Certified correlations of the spin-½ Heisenberg J₁–J₂–J₃ chain

Each site n ∈ ℤ has a spin Sₙ of length ½ (ħ = 1), and

H = Σₙ [Sₙ·Sₙ₊₁ + Sₙ·Sₙ₊₂ + Sₙ·Sₙ₊₃].

Bound the mean of O = Sₙ·Sₙ₊₄, averaged over n, in every ground state, and then other correlations.

Bounds are rounded outwards (lower ones down, upper ones up). Widths come from the printed bounds.

The spectrum of O runs from −0.75 to 0.25. A matrix-product state of bond dimension χ = 48 has energy at most U = −0.5311 per site. A ground state of H is a trial state for H + tΣₙO, so if that operator's energy is at least L(t), then t⟨O⟩ ≥ L(t) − U.

For t = 1, that operator is the sum of the translates of

K = 0.45 S₁·S₂ + 0.05 S₂·S₃ + 0.05 S₃·S₄ + 0.45 S₄·S₅ + 0.45 S₁·S₃ + 0.1 S₂·S₄ + 0.45 S₃·S₅ + 0.5 S₁·S₄ + 0.5 S₂·S₅ + S₁·S₅.

The sectors of K begin at −0.888 for total spin ½, −0.701 for 3/2 and 1 for 5/2. The lowest is a root of 800λ³ + 1560λ² + 920λ + 147. So ⟨O⟩ ≥ (−0.888 + 0.5311)/1 ≥ −0.357.

Averaged over translations, any state's density matrix on S₁…S₉ has equal marginals on its first and last eight spins. Minimizing the energy over all such matrices, at round values of t picked with hindsight from the optimization below, gives:

t | L(t) | ⟨O⟩
−1 | −0.742 | ≤ 0.211
−0.5 | −0.634 | ≤ 0.206
−0.2 | −0.5956 | ≤ 0.323
0.2 | −0.5631 | ≥ −0.160
0.5 | −0.564 | ≥ −0.066
1 | −0.637 | ≥ −0.106

With t optimized for each side, and shown rounded, the interval closes as follows. Each row rests on separate certificates, which are not printed. At infinite t, H drops out, which leaves a bound on O alone, such as an end of its spectrum. Widths are fractions of the operator's spectral range.

cluster | L(0) | best t (lower, upper) | ⟨O⟩ | width | time
S₁…S₅ | −0.75001 | 1.25, −∞ | −0.326 to 0.25 | 58% | 0.06 s
S₁…S₆ | −0.75001 | 1.25, −∞ | −0.326 to 0.25 | 58% | 0.06 s
S₁…S₇ | −0.585 | 0.373, −1.7 | −0.130 to 0.241 | 37% | 0.1 s
S₁…S₈ | −0.581 | 0.56, −0.66 | −0.071 to 0.216 | 29% | 0.2 s
S₁…S₉ | −0.580 | 0.49, −0.56 | −0.066 to 0.205 | 27% | 0.5 s

Without any U, S₁…S₉ allows −0.501 to 0.25; with U = −0.24999 (χ = 1), −0.369 to 0.25; with U = −0.393 (χ = 2), −0.244 to 0.25; with U = −0.5 (χ = 4), −0.119 to 0.239; with U = −0.512 (χ = 8), −0.100 to 0.230.

The same method bounds other means. The last two columns, from the density matrix that gives L(0) and from the trial state, are uncertified.

operator | spectral range | proved on S₁…S₉ | width | at L(0) | trial state
Sₙ·Sₙ₊₁ | 1 | −0.259 to 0.105 | 36% | 0.068 | 0.048
Sₙ·Sₙ₊₂ | 1 | −0.414 to 0.135 | 55% | −0.315 | −0.299
Sₙ·Sₙ₊₃ | 1 | −0.492 to −0.145 | 35% | −0.332 | −0.280
Sₙ·Sₙ₊₄ | 1 | −0.066 to 0.205 | 27% | 0.081 | 0.090
Sₙ·Sₙ₊₅ | 1 | −0.096 to 0.25 | 35% | 0.246 | 0.151
Sₙ·Sₙ₊₆ | 1 | −0.220 to 0.244 | 46% | 0.081 | 0.026
Sₙ·Sₙ₊₇ | 1 | −0.470 to 0.079 | 55% | −0.332 | −0.097

The signs of ⟨Sₙ·Sₙ₊₁⟩, ⟨Sₙ·Sₙ₊₂⟩, ⟨Sₙ·Sₙ₊₄⟩, ⟨Sₙ·Sₙ₊₅⟩, ⟨Sₙ·Sₙ₊₆⟩ and ⟨Sₙ·Sₙ₊₇⟩ stay open.